Casimir bounds for Cu₁₂ as a cubane inside an eight-membered ring

All 12 sites are Cu²⁺ (s = 1/2). H = Σ J Sᵢ·Sⱼ over 26 bonds (model values, cm⁻¹):
J = 60 on 1–6, 1–12, 2–6, 2–8, 3–8, 3–10, 4–10, 4–12
J = 30 on 5–6, 5–12, 6–7, 7–8, 8–9, 9–10, 10–11, 11–12
J = 20 on 1–2, 1–3, 1–4, 1–5, 2–3, 2–4, 2–7, 3–4, 3–9, 4–11
Bound E₀, the lowest of its 4096 energies, by splitting H into solvable pieces.

Bounds are rounded outwards (lower ones down, upper ones up). Gaps, the slack and its shares come from the printed numbers.

If H is a sum of pieces, E₀ is at least the sum of their lowest eigenvalues. S(A) sums the spins on the sites A, so S(A)² = Σ s(s+1) + 2Σ Sᵢ·Sⱼ. Two such spins of sizes a and b, coupled to c (written a ⊗ b → c), have S(A)·S(B) = [c(c+1) − a(a+1) − b(b+1)]/2. Images are under the 8 symmetries generated by (2 4)(6 12)(7 11)(8 10) and (1 2)(3 4)(5 7)(8 12)(9 11).

Minimizing each bond, E₀ ≥ −10×20×(1/2)×(1/2 + 1) − 8×60×(1/2)×(1/2 + 1) − 8×30×(1/2)×(1/2 + 1) = −690. That would need S₁·S(2…6,12) = −6×0.75 = −4.5, below its minimum −2.

A star is a site with some of its neighbours. A linear program shares the couplings among stars:
  10 S₁·S(2,5,6,12) ≥ −10×(1/2)×(2 + 1) = −15 [8 images]
  30 S₆·S(1,2,5,7) ≥ −30×(1/2)×(2 + 1) = −45; likewise S₈·S(2,3,7,9), S₁₀·S(3,4,9,11) and S₁₂·S(1,4,5,11)
  10 S₁·S(3,6,12) ≥ −10×(1/2)×(3/2 + 1) = −12.5; likewise S₂·S(4,6,8), S₃·S(1,8,10) and S₄·S(2,10,12)
Pairs in several pieces get their full J: 2×10 = 20 on 1–2, 1–3, 1–5; 30 + 3×10 = 60 on 1–6 (and pairs equivalent by symmetry). So E₀ ≥ −8×15 − 4×45 − 4×12.5 = −350. No weights do better: ⟨Sᵢ·Sⱼ⟩ = −0.25 on 1–2, 1–3, 1–5, 5–6; −0.5 on 1–6 (and images) obeys all such inequalities at this energy. But it makes S(1,2,6)² = 2.25 + 2×(−0.25 − 2×0.5) = −0.25, below its minimum 0.75.

Adding triangles and tetrahedra:
  20 S₆·S(1,2,5,7) ≥ −20×(1/2)×(2 + 1) = −30; likewise S₈·S(2,3,7,9), S₁₀·S(3,4,9,11) and S₁₂·S(1,4,5,11)
  10 S₁·S(3,6,12) ≥ −10×(1/2)×(3/2 + 1) = −12.5; likewise S₂·S(4,6,8), S₃·S(1,8,10) and S₄·S(2,10,12)
  10 S(1,2,6)² ≥ 10×(1/2)×(3/2) = 7.5; likewise S(1,4,12)², S(2,3,8)² and S(3,4,10)²
  5 S(1,5,6)² ≥ 5×(1/2)×(3/2) = 3.75 [8 images]
Pairs in several pieces get their full J: 2×10 = 20 on 1–3, 1–5; 2×20 + 2×10 = 60 on 1–6; 20 + 10 = 30 on 5–6 (and pairs equivalent by symmetry). Subtract the squares' s(s+1) terms, 240×0.75 = 180. So E₀ ≥ −4×30 − 4×12.5 + 4×7.5 + 8×3.75 − 180 = −290. Bicliques such as S(1,2)·S(3,4,6) gain nothing.

S(A)², S(B)² and S(A)·S(B) commute, so mixed pieces are solvable too, bonded or not:
  −(918/767) S₁·S(2,7,8,9,10) + (153/767) S(2,7,8,9,10)² is least at 1/2 ⊗ 3/2 → 2: −(918/767)×(3/4) + (153/767)×(15/4) = −459/3068 [8 images]
  −(36/767) S(5,9)·S(1,2,3,4) + (18/767) S(1,2,3,4)² is least at 1 ⊗ 1 → 2: −(36/767)×1 + (18/767)×2 = 0 [2 images]
  −(108/59) S(1,5)·S(2,4,7) + (27/59) S(1,5)² + (36/59) S(2,4,7)² is least at 1 ⊗ 3/2 → 5/2: −(108/59)×(3/2) + (27/59)×2 + (36/59)×(15/4) = 27/59 [8 images]
  −(306/767) S(1,5)·S(2,7,8) + (34/767) S(1,5)² + (102/767) S(2,7,8)² is least at 1 ⊗ 3/2 → 5/2: −(306/767)×(3/2) + (34/767)×2 + (102/767)×(15/4) = −17/1534 [8 images]
  (21888/767) S₆·S(1,2,5,7) + (2736/767) S(1,2,5,7)² is least at 1/2 ⊗ 2 → 3/2: (21888/767)×(−3/2) + (2736/767)×6 = −16416/767 [4 images]
  (5762/767) S₁·S(3,6,12) + (918/767) S(3,6,12)² is least at 1/2 ⊗ 3/2 → 1: (5762/767)×(−5/4) + (918/767)×(15/4) = −3760/767 [4 images]
  (8930/767) S(1,2,6)² ≥ (8930/767)×(1/2)×(3/2) = 13395/1534; likewise S(1,4,12)², S(2,3,8)² and S(3,4,10)²
  −(2664/767) S₅·S₇ ≥ −(2664/767)×(1/2)×(1/2) = −666/767; likewise S₅·S₁₁, S₇·S₉ and S₉·S₁₁
  −(2448/767) S₆·S₈ ≥ −(2448/767)×(1/2)×(1/2) = −612/767; likewise S₆·S₁₂, S₈·S₁₀ and S₁₀·S₁₂
Pairs in several pieces get their full J: 17860/767 + 5472/767 + 2×36/767 − 2×306/767 − 2×918/767 − 4×108/59 = 20 on 1–2; 2×5762/767 + 4×72/59 + 2×36/767 = 20 on 1–3; 2×5472/767 + 2×72/59 + 2×54/59 + 2×306/767 + 2×204/767 + 2×68/767 − 36/767 = 20 on 1–5; 21888/767 + 17860/767 + 5762/767 + 306/767 + 204/767 = 60 on 1–6; 5472/767 + 306/767 − 36/767 − 2×306/767 − 918/767 − 3×108/59 = 0 on 1–7; 1836/767 + 306/767 − 306/767 − 2×918/767 = 0 on 1–8; 2×72/59 − 36/767 − 2×918/767 = 0 on 1–9; 21888/767 + 3×306/767 + 204/767 = 30 on 5–6; 5472/767 + 2×306/767 − 2×306/767 − 2×108/59 − 2664/767 = 0 on 5–7; 306/767 − 306/767 = 0 on 5–8; 1836/767 + 2×306/767 − 2448/767 = 0 on 6–8 (and pairs equivalent by symmetry). Subtract the squares' s(s+1) terms, (188056/767)×(3/4) = 141042/767. So E₀ ≥ −8×459/3068 + 8×27/59 − 8×17/1534 − 4×16416/767 − 4×3760/767 + 4×13395/1534 − 4×666/767 − 4×612/767 − 141042/767 = −198246/767.

Any state's mean energy bounds E₀ from above. A collinear state with 6, 8, 10, 12 down frustrates 1–2, 1–3, 1–4, 1–5, 2–3, 2–4, 2–7, 3–4, 3–9, 4–11 and gives −8×15 − 8×7.5 + 10×5 = −130. In a coupled state Sᵢ acts as gᵢS(A) (projection theorem), with g = 1 at first. Joining A to B adds the energy K times the product S(A)·S(B), where K = Σ J gᵢgⱼ over the bonds between them:
  Align S(2,7) to 1: g = 1/2, inner bonds 20×0.25 = 5.
  Align S(4,11) to 1: g = 1/2, inner bonds 20×0.25 = 5.
  S₃ with S₉, 1/2 ⊗ 1/2 → 0: product (0 − 0.75 − 0.75)/2 = −0.75, K = 20, energy −15.
  S(2,7) with S₈, 1 ⊗ 1/2 → 1/2: product (0.75 − 2 − 0.75)/2 = −1, K = 60×(1/2) + 30×(1/2) = 45, energy −45; g scales by (2 − 1)/0.75 = 4/3 and −1/3.
  S₁ with S(2,7,8), 1/2 ⊗ 1/2 → 1: product (2 − 0.75 − 0.75)/2 = 0.25, K = 20×(2/3) = 40/3, energy 10/3; g scales by 1/2 and 1/2.
  S(1,2,7,8) with S₆, 1 ⊗ 1/2 → 1/2: product (0.75 − 2 − 0.75)/2 = −1, K = 60×(1/2) + 60×(1/3) + 30×(1/3) = 60, energy −60; g scales by (2 − 1)/0.75 = 4/3 and −1/3.
  S(4,11) with S₁₀, 1 ⊗ 1/2 → 1/2: product (0.75 − 2 − 0.75)/2 = −1, K = 60×(1/2) + 30×(1/2) = 45, energy −45; g scales by (2 − 1)/0.75 = 4/3 and −1/3.
  S(1,2,6,7,8) with S(4,10,11), 1/2 ⊗ 1/2 → 1: product (2 − 0.75 − 0.75)/2 = 0.25, K = 20×(2/3)×(2/3) + 20×(4/9)×(2/3) = 400/27, energy 100/27; g scales by 1/2 and 1/2.
  S(1,2,4,6,7,8,10,11) with S₅, 1 ⊗ 1/2 → 3/2: product (3.75 − 2 − 0.75)/2 = 0.5, K = 20×(1/3) + 30×(−1/6) = 5/3, energy 5/6; g scales by (2 + 0.5)/3.75 = 2/3 and 1/3.
  S(1,2,4…8,10,11) with S₁₂, 3/2 ⊗ 1/2 → 1: product (2 − 3.75 − 0.75)/2 = −1.25, K = 2×60×(2/9) + 30×(1/3) + 30×(2/9) = 130/3, energy −325/6.
So E₀ ≤ 2×5 − 15 − 2×45 + 10/3 − 60 + 100/27 + 5/6 − 325/6 = −5435/27, with S = 1 carried by S(1,2,4…8,10,11,12).

method | certified E₀ | relative gap to −228.96
26 bonds | ≥ −690.00 | 201%
+ 288 stars | ≥ −350.00 | 53%
+ 17 triangles and tetrahedra | ≥ −290.00 | 27%
+ 27 bicliques | ≥ −290.00 | 27%
46 pieces as above | ≥ −258.47 | 13%
best mixed pieces found on pairs, ≤ 6 connected sites, stars or bicliques (0.1 s) | ≥ −258.13 | 13%
SDP, ⟨O†O⟩ ≥ 0 for O linear in the spins (13 moments, <0.1 s) | ≥ −398.18 | 74%
SDP, O quadratic (225 moments, 0.3 s) | ≥ −237.36 | 3.7%
collinear | ≤ −130.00 | 43%
coupled | ≤ −201.29 | 12%
diagonalization (blocks ≤ 297, <0.1 s) | −228.97 to −228.96 | 0

Uncertified ⟨Sᵢ·Sⱼ⟩, averaged over images, in the ground state (coupled state in brackets): 0.174 (0.069) on 1–2, 0.109 (0.037) on 1–3, 0.218 (−0.021) on 1–5, −0.414 (−0.299) on 1–6, −0.274 (−0.264) on 5–6. The last split's slack, −228.96 + 258.47 = 29.51, divides among its pieces by how far their means in that state (from unrounded correlations) exceed their minima:
piece | mean | minimum | share with images
(8930/767) S(1,2,6)² | 10.95 | 13395/1534 | 30%
(5762/767) S₁·S(3,6,12) + (918/767) S(3,6,12)² | −2.87 | −3760/767 | 28%
(21888/767) S₆·S(1,2,5,7) + (2736/767) S(1,2,5,7)² | −19.9 | −16416/767 | 20%
−(108/59) S(1,5)·S(2,4,7) + (27/59) S(1,5)² + (36/59) S(2,4,7)² | 0.75 | 27/59 | 8%
−(918/767) S₁·S(2,7,8,9,10) + (153/767) S(2,7,8,9,10)² | 0.12 | −459/3068 | 7%
−(2448/767) S₆·S₈ | −0.52 | −612/767 | 4%
−(306/767) S(1,5)·S(2,7,8) + (34/767) S(1,5)² + (102/767) S(2,7,8)² | 0.05 | −17/1534 | 2%
−(2664/767) S₅·S₇ | −0.82 | −666/767 | 1%
−(36/767) S(5,9)·S(1,2,3,4) + (18/767) S(1,2,3,4)² | 0.04 | 0 | <0.5%

Diagonalization finds S = 2 for the ground state, not the coupled state's 1. It puts other total spins, led by 1, above −222.61, so at least 6.35 cm⁻¹ higher.